The vorticity at which a superconducting ring nucleates in a uniform field

The linearized Ginzburg–Landau operator H = (−i∇ − A)² − 16r² acts on the continuum ring 2/3 < r < 1, with ∂ψ/∂r = 0 at r = 2/3 and ∂ψ/∂r = −½ψ at r = 1. The field is B = 2, in the hole too, so A_φ = r. Which angular factor e^(imφ) has the lowest level E, and what is E?

Bounds are rounded outwards (lower ones down, upper ones up). Gaps come from the printed numbers.

The enclosed flux is Φ = r² quanta, and sector m has the potential (m − Φ)²/r² − 16r². Since 4/9 ≤ Φ ≤ 1, any m < 0 or m > 1 has a higher potential everywhere than the nearer of those two, and can't be lowest. Put r = 2/3 + (1/3)x and call the radial function f(x). For f > 0 obeying the boundary conditions, a sector's lowest level lies within the range of Hf/f (Barta). When its numerator and denominator are expanded in x^j(1 − x)^(n − j), with n the larger degree, Hf/f is a weighted mean of the ratios of their coefficients. Numerical solutions suggest separating the sectors at −9.3.

m = 1: Hf = [−(108 + 108x + 27x²)f″ − (54 + 27x)f′ − (77 + 184x + 126x² + 40x³ + 5x⁴)f]/(12 + 12x + 3x²), with f′(1) = −(1/6)f(1) and f′(0) = 0.
  f = 6 + x² − x³, f′ = 2x − 3x²,
  Hf/f = (−678 − 780x − 131x² − 104x³ + 28x⁴ + 86x⁵ + 35x⁶ + 5x⁷)/(72 + 72x + 30x² − 9x⁴ − 3x⁵).
The ratios are −678/72 ≈ −9.42, −5526/576 ≈ −9.59, −19049/1974 ≈ −9.65, −36189/3750 ≈ −9.65, −41028/4251 ≈ −9.65, −27702/2862 ≈ −9.68, −10206/1053 ≈ −9.69, −1539/162 ≈ −9.50, all below −9.3.

m = 0: Hf = [−(54 + 27x)f″ − 27f′ − (40 + 60x + 30x² + 5x³)f]/(6 + 3x).
  f = 73 + 9x² − 10x³, f′ = 18x − 30x²,
  Hf/f = (−3892 − 2112x − 120x² − 505x³ + 330x⁴ + 255x⁵ + 50x⁶)/(438 + 219x + 54x² − 33x³ − 30x⁴).
The ratios are −3892/438 ≈ −8.89, −25464/2847 ≈ −8.94, −69060/7719 ≈ −8.95, −99945/11133 ≈ −8.98, −81405/8955 ≈ −9.09, −34992/3780 ≈ −9.26, −5994/648 ≈ −9.25, all above −9.3.

So the ground state has m = 1. Polynomials fitted to flatten Hf/f about the numerical energies, checked exactly, for it and for m = 0, which lies about 0.543 higher:
degree | E ≥ | E ≤ | m = 0 level ≥ | ≤ | E's gap/splitting | seconds
3 | −9.66 | −9.45 | −9.092 | −9.044 | 0.39 | 0.009
4 | −9.630 | −9.589 | −9.089 | −9.043 | 0.076 | 0.01
6 | −9.6111 | −9.6097 | −9.06791 | −9.06763 | 0.0026 | 0.02
8 | −9.610440 | −9.610388 | −9.067783 | −9.067762 | 9.6e-5 | 0.02
11 | −9.610413873 | −9.610413797 | −9.067772486 | −9.067772468 | 1.4e-7 | 0.03

The candidate sectors' lowest levels are about −9.0678 (m = 0) and −9.6104 (m = 1).

The lowest sector as B is scaled:
factor | m | lower | upper
0.3 | 0 | −9.7254 | −9.7253
0.55 | 0 | −9.5718 | −9.5717
0.85 | 1 | −9.5113 | −9.5112
1 | 1 | −9.6105 | −9.6104
1.1 | 1 | −9.6585 | −9.6584
So E is lower at factor 1 than at 0.85, although the field is stronger.